The magnetization curve of the spin-(½, 1, ½) Ising–Heisenberg trimerized chain with single-ion anisotropy

Each cell n ∈ ℤ has spins aₙ, bₙ and cₙ of lengths ½, 1 and ½ (ħ = 1), and

H = H₀ − h Sᶻ_total, with H₀ = Σₙ [aₙ·bₙ + bₙ·cₙ + 0.5 cᶻₙaᶻₙ₊₁ − (bᶻₙ)²].

Bound M, the ground state's Sᶻ per cell, for h ≥ 0.

Bounds on energies, M and h are rounded outwards (lower ones down, upper ones up). Widths come from the printed bounds.

Let e(h) be the ground-state energy per cell. At h = 1, the translates of

K = a₁·b₁ + b₁·c₁ + 0.5 cᶻ₁aᶻ₂ − (bᶻ₁)² − aᶻ₁ − bᶻ₁ − cᶻ₁

add up to H. The lowest sectors of K begin at −2.7497 for total Sᶻ = −½ (7 states), −2.7497 for ½ (7), −2.604 for 3/2 (4) and −1.875 for 5/2 (1). So e(1) ≥ −2.7497.

Below, L ≤ e comes in the same way from clusters of up to ten spins, with optimized weights. These are separate certificates, which are not printed, and L(1) = −2.74064 improves on the bound from K. A matrix-product state with ⟨H₀⟩ ≤ ε and magnetization m (both rounded safely) gives e ≤ U = ε − hm, rounded up. Reversing all spins shows that M ≥ 0 for h > 0. A ground state at h is a trial state at h′, so (h′ − h)M ≤ U(h) − L(h′), and the best h′ on each side gives the last column. A cluster certificate proves M = 2 for h > 1.805.

h | ε | m | U | L | proved M
0 | −2.74033 | 0 | −2.74033 | −2.74064 | within ±0.00031
0.2 | −2.74033 | 0 | −2.74033 | −2.74064 | 0 to 0.00039
0.4 | −2.74033 | 0 | −2.74033 | −2.74064 | 0 to 0.00052
0.6 | −2.74033 | 0 | −2.74033 | −2.74064 | 0 to 0.00078
0.8 | −2.74033 | 0 | −2.74033 | −2.74064 | 0 to 0.0016
1 | −2.74033 | 0 | −2.74033 | −2.74064 | 0 to 0.39
1.2 | −1.61749 | 1 | −2.81749 | −2.81784 | 0.38 to 1.01
1.4 | −1.61749 | 1 | −3.01749 | −3.01784 | 0.9982 to 1.0018
1.6 | −1.61749 | 1 | −3.21749 | −3.21784 | 0.99 to 1.30
1.8 | −0.77618 | 1.50052 | −3.47711 | −3.47713 | 1.29 to 1.99
2 | 0.125 | 2 | −3.875 | −3.875 | 2

The trial energy −2.74033 exceeds L(1) by at most 0.00031, so M ≤ 0.00031/(1 − h) below 1. For 0 < h ≤ 0.75, this keeps M within 0 to 0.0013. The trial state at h = 0 has, averaged over n, ⟨aₙ·bₙ⟩ = −0.966, ⟨bₙ·cₙ⟩ = −0.966, ⟨cᶻₙaᶻₙ₊₁⟩ = −0.033 and ⟨(bᶻₙ)²⟩ = 0.791.

The trial energy −1.61749 − h exceeds L(1.2) by at most 0.00035 and L(1.6) by at most 0.00035, so 1 − 0.00035/(h − 1.2) ≤ M ≤ 1 + 0.00035/(1.6 − h) in between. For 1.3 ≤ h ≤ 1.5, this keeps M within 0.9965 to 1.0035, where 1 is 1/2 of saturation. The trial state at h = 1.2 has, averaged over n, ⟨aᶻₙ⟩ = 0.130, ⟨bᶻₙ⟩ = 0.741, ⟨cᶻₙ⟩ = 0.130, ⟨aₙ·bₙ⟩ = −0.434, ⟨bₙ·cₙ⟩ = −0.434, ⟨cᶻₙaᶻₙ₊₁⟩ = −0.018 and ⟨(bᶻₙ)²⟩ = 0.741.

At h = 0.6, the rows 0 and 1 give (−2.74064 + 2.74033)/0.6 ≤ M ≤ (−2.74033 + 2.74064)/0.4. That interval depends on the cluster (a run of sites in the order a₁, b₁, c₁, a₂, …) as follows.

best of up to three clusters of each length, by the sum of both L | L(0) | L(1) | M(0.6) | width, as a part of saturation | time
a₁…a₂ | −2.7497 | −2.7497 | 0 to 0.024 | 1.2% | 0.03 s
a₁…b₂ | −2.7454 | −2.7472 | 0 to 0.018 | 0.90% | 0.1 s
b₁…a₃ | −2.7454 | −2.7454 | 0 to 0.013 | 0.65% | 0.08 s
a₁…a₃ | −2.7416 | −2.7416 | 0 to 0.0032 | 0.16% | 0.2 s
a₁…b₃ | −2.74111 | −2.74123 | 0 to 0.0023 | 0.12% | 0.6 s
b₁…a₄ | −2.74109 | −2.7411 | 0 to 0.0020 | 0.10% | 1 s
first table (up to 10 spins) | −2.74064 | −2.74064 | 0 to 0.00078 | 0.039% | 3 s

The rounded table can't prove an exactly flat plateau, but it limits how wide one can be. A state of magnetization M has ⟨H₀⟩ ≥ L + hM for every row of the first table. To be a ground state it must lie at or below every trial energy, which is possible only between the fields listed here for chosen values of M.

M | ⟨H₀⟩ ≥ | lowest h | highest h
0 | −2.74064 | 0 | (−1.61749 + 2.74064)/1 ≤ 1.13
1 | −1.61784 | (−1.61784 + 2.74033)/1 ≥ 1.12 | (−0.77618 + 1.61784)/(1.50052 − 1) ≤ 1.69